A local energy with a node for an oscillator with a non-polynomial term on the line

(a) A particle on the line has H = −d²/dx² + V with V = 2x² − 4/(1 + x²) − 1/(1 + x²)² (ħ²/2m = 1). E₀ < E₁ < … are its levels among even states. Bound the excited level E₁.
(b) As in (a), with V = 2x² − 10/(1 + x²) − 1/(1 + x²)².
(c) As in (a), with V = 2x² − 16/(1 + x²) − 1/(1 + x²)².

Bounds are rounded outwards (lower ones down, upper ones up). Gaps and percentages come from the rounded numbers as printed.

(a) Put y = 1/(1 + x²) ∈ (0, 1], so that y′ = −2xy², x² = 1/y − 1 and V = 2/y − 2 − 4y − y².

Let ξ = P exp(−∫W dx) have one node in x > 0. States that vanish at ξ's node form a subspace of codimension one, on which Barta's argument works on each side, so E₁ ≥ inf U with U = Hξ/ξ = V + W′ − W² + (2WP′ − P″)/P. W is chosen to cancel the pole, and primes mean d/dx.

Take P = y − 5/6 and W = 5x/6. Then
  2WP′ − P″ = −10y/3 − 8y²/3 + 8y³ = (4y + 8y²)(y − 5/6)
  V + W′ − W² = 47/(36y) − 17/36 − 4y − y²
  U = 47/(36y) − 17/36 + 7y²
  y(U − 61/16) = 47/36 − 617y/144 + 7y³ = (y − 5/12)²(2 + 7y) + (23/6)(y − 1/2)² ≥ 0
so E₁ ≥ 61/16 > 3.81.

Take P = y − 4/5 and W = x(106/75 − 19y/15). Then
  2WP′ − P″ = −424y/75 + 118y²/25 + 44y³/15 = (106y/15 + 44y²/15)(y − 4/5)
  V + W′ − W² = 14/(5625y) + 28076/5625 − 8908y/1125 − 434y²/225
  U = 14/(5625y) + 28076/5625 − 958y/1125 + 226y²/225
  y(U − 481/100) = 14/5625 + 4079y/22500 − 958y²/1125 + 226y³/225 = (226/225)y(y − 479/1130)² + 14/5625 + 409y/508500 ≥ 0
so E₁ ≥ 481/100 = 4.81.

Upper bound. The eigenvalues of H on any two-dimensional subspace, its Ritz values, lie above E₀ and E₁ in turn. Take φ = y^(3/2) and the orthogonal χ = (y − 5/6)φ. Matrix elements are taken as (g, Hh) = ∫(g′h′ + Vgh). Averaging over the normalized φ², ⟨yⁿ⁺¹⟩/⟨yⁿ⟩ = (2n + 5)/(2(n + 3)), so ⟨1/y⟩ = 4/3, ⟨y⟩ = 5/6, ⟨y²⟩ = 35/48, ⟨y³⟩ = 21/32 and ⟨y⁴⟩ = 77/128. Then
  (φ, Hφ) = ⟨2/y − 2 + 5y − 10y²⟩ = 8/3 − 2 + 25/6 − 175/24 = −59/24
  (φ, Hχ) = ⟨−5/(3y) + 11/3 − 37y/6 + 58y²/3 − 16y³⟩ = −20/9 + 11/3 − 185/36 + 1015/72 − 21/2 = −7/72
  (χ, Hχ) = ⟨25/(18y) − 85/18 + 317y/36 − 491y²/18 + 143y³/3 − 26y⁴⟩ = 50/27 − 85/18 + 1585/216 − 17185/864 + 1001/32 − 1001/64 = 377/1728
  ‖χ‖² = ⟨25/36 − 5y/3 + y²⟩ = 25/36 − 25/18 + 35/48 = 5/144
The Ritz values solve (E + 59/24)(E − 377/60) = 49/180, so E₀ ≤ 153/80 − √((1049/240)² + 49/180) < −2.48 and E₁ ≤ 153/80 + √((1049/240)² + 49/180) < 6.32.

So 4.81 ≤ E₁ ≤ 6.32, a gap of 20% of the spacing E₁ − E₀ (7.49). Numerically (uncertified) E₁ ≈ 4.878. On the same scale the lower bounds 3.81 and 4.81 miss it by 14% and 0.91%, and the upper by 19%.

(b) Put y = 1/(1 + x²) ∈ (0, 1], so that y′ = −2xy², x² = 1/y − 1 and V = 2/y − 2 − 10y − y².

Take P = y − 17/20 and W = 17x/15. Then
  2WP′ − P″ = −68y/15 − 22y²/15 + 8y³ = (16y/3 + 8y²)(y − 17/20)
  V + W′ − W² = 161/(225y) + 94/225 − 10y − y²
  U = 161/(225y) + 94/225 − 14y/3 + 7y²
  y(U − 5/4) = 161/225 − 749y/900 − 14y²/3 + 7y³ = 7y(y − 1/2)² + (7/3)(y − 83/150)² + 77/67500 ≥ 0
so E₁ ≥ 5/4 = 1.25.

Upper bound. Take φ = y² and the orthogonal χ = (y − 7/8)φ. Averaging over the normalized φ², ⟨yⁿ⁺¹⟩/⟨yⁿ⟩ = (2n + 7)/(2(n + 4)), so ⟨1/y⟩ = 6/5, ⟨y⟩ = 7/8, ⟨y²⟩ = 63/80, ⟨y³⟩ = 231/320 and ⟨y⁴⟩ = 429/640. Then
  (φ, Hφ) = ⟨2/y − 2 + 6y − 17y²⟩ = 12/5 − 2 + 21/4 − 1071/80 = −619/80
  (φ, Hχ) = ⟨−7/(4y) + 15/4 − 29y/4 + 231y²/8 − 25y³⟩ = −21/10 + 15/4 − 203/32 + 14553/640 − 1155/64 = −1/640
  (χ, Hχ) = ⟨49/(32y) − 161/32 + 323y/32 − 2529y²/64 + 279y³/4 − 37y⁴⟩ = 147/80 − 161/32 + 2261/256 − 159327/5120 + 64449/1280 − 15873/640 = 353/5120
  ‖χ‖² = ⟨49/64 − 7y/4 + y²⟩ = 49/64 − 49/32 + 63/80 = 7/320
The Ritz values solve (E + 619/80)(E − 353/112) = 1/8960, so E₀ ≤ −321/140 − √((3049/560)² + 1/8960) < −7.73 and E₁ ≤ −321/140 + √((3049/560)² + 1/8960) < 3.16.

So 1.25 ≤ E₁ ≤ 3.16, a gap of 20% of the spacing E₁ − E₀ (9.67). Numerically (uncertified) E₁ ≈ 1.874. On the same scale the lower bound misses it by 6.5%, and the upper by 13%.

(c) Put y = 1/(1 + x²) ∈ (0, 1], so that y′ = −2xy², x² = 1/y − 1 and V = 2/y − 2 − 16y − y².

Take P = y − 13/15 and W = x(104/75 + 3y/20). Then
  2WP′ − P″ = −416y/75 − 79y²/75 + 43y³/5 = (32y/5 + 43y²/5)(y − 13/15)
  V + W′ − W² = 434/(5625y) + 5026/5625 − 31513y/2000 − 271y²/400
  U = 434/(5625y) + 5026/5625 − 18713y/2000 + 3169y²/400
  y(U + 7/4) = 434/5625 + 59479y/22500 − 18713y²/2000 + 3169y³/400 = (3169/400)y(y − 3/5)² + (301/2000)(y − 2/3)² + (77/7500 − 713y/90000) ≥ 0
so E₁ ≥ −7/4 = −1.75.

Upper bound. Take φ = y² and the orthogonal χ = (y − 7/8)φ. Averaging over the normalized φ², ⟨yⁿ⁺¹⟩/⟨yⁿ⟩ = (2n + 7)/(2(n + 4)), so ⟨1/y⟩ = 6/5, ⟨y⟩ = 7/8, ⟨y²⟩ = 63/80, ⟨y³⟩ = 231/320 and ⟨y⁴⟩ = 429/640. Then
  (φ, Hφ) = ⟨2/y − 2 − 17y²⟩ = 12/5 − 2 − 1071/80 = −1039/80
  (φ, Hχ) = ⟨−7/(4y) + 15/4 − 2y + 183y²/8 − 25y³⟩ = −21/10 + 15/4 − 7/4 + 11529/640 − 1155/64 = −17/128
  (χ, Hχ) = ⟨49/(32y) − 161/32 + 11y/2 − 1857y²/64 + 255y³/4 − 37y⁴⟩ = 147/80 − 161/32 + 77/16 − 116991/5120 + 11781/256 − 15873/640 = −67/5120
  ‖χ‖² = ⟨49/64 − 7y/4 + y²⟩ = 49/64 − 49/32 + 63/80 = 7/320
The Ritz values solve (E + 1039/80)(E + 67/112) = 1445/1792, so E₀ ≤ −951/140 − √((3469/560)² + 1445/1792) < −13.05 and E₁ ≤ −951/140 + √((3469/560)² + 1445/1792) < −0.53.

So −1.75 ≤ E₁ ≤ −0.53, a gap of 10% of the spacing E₁ − E₀ (11.8). Numerically (uncertified) E₁ ≈ −1.330. On the same scale the lower bound misses it by 3.6%, and the upper by 6.8%.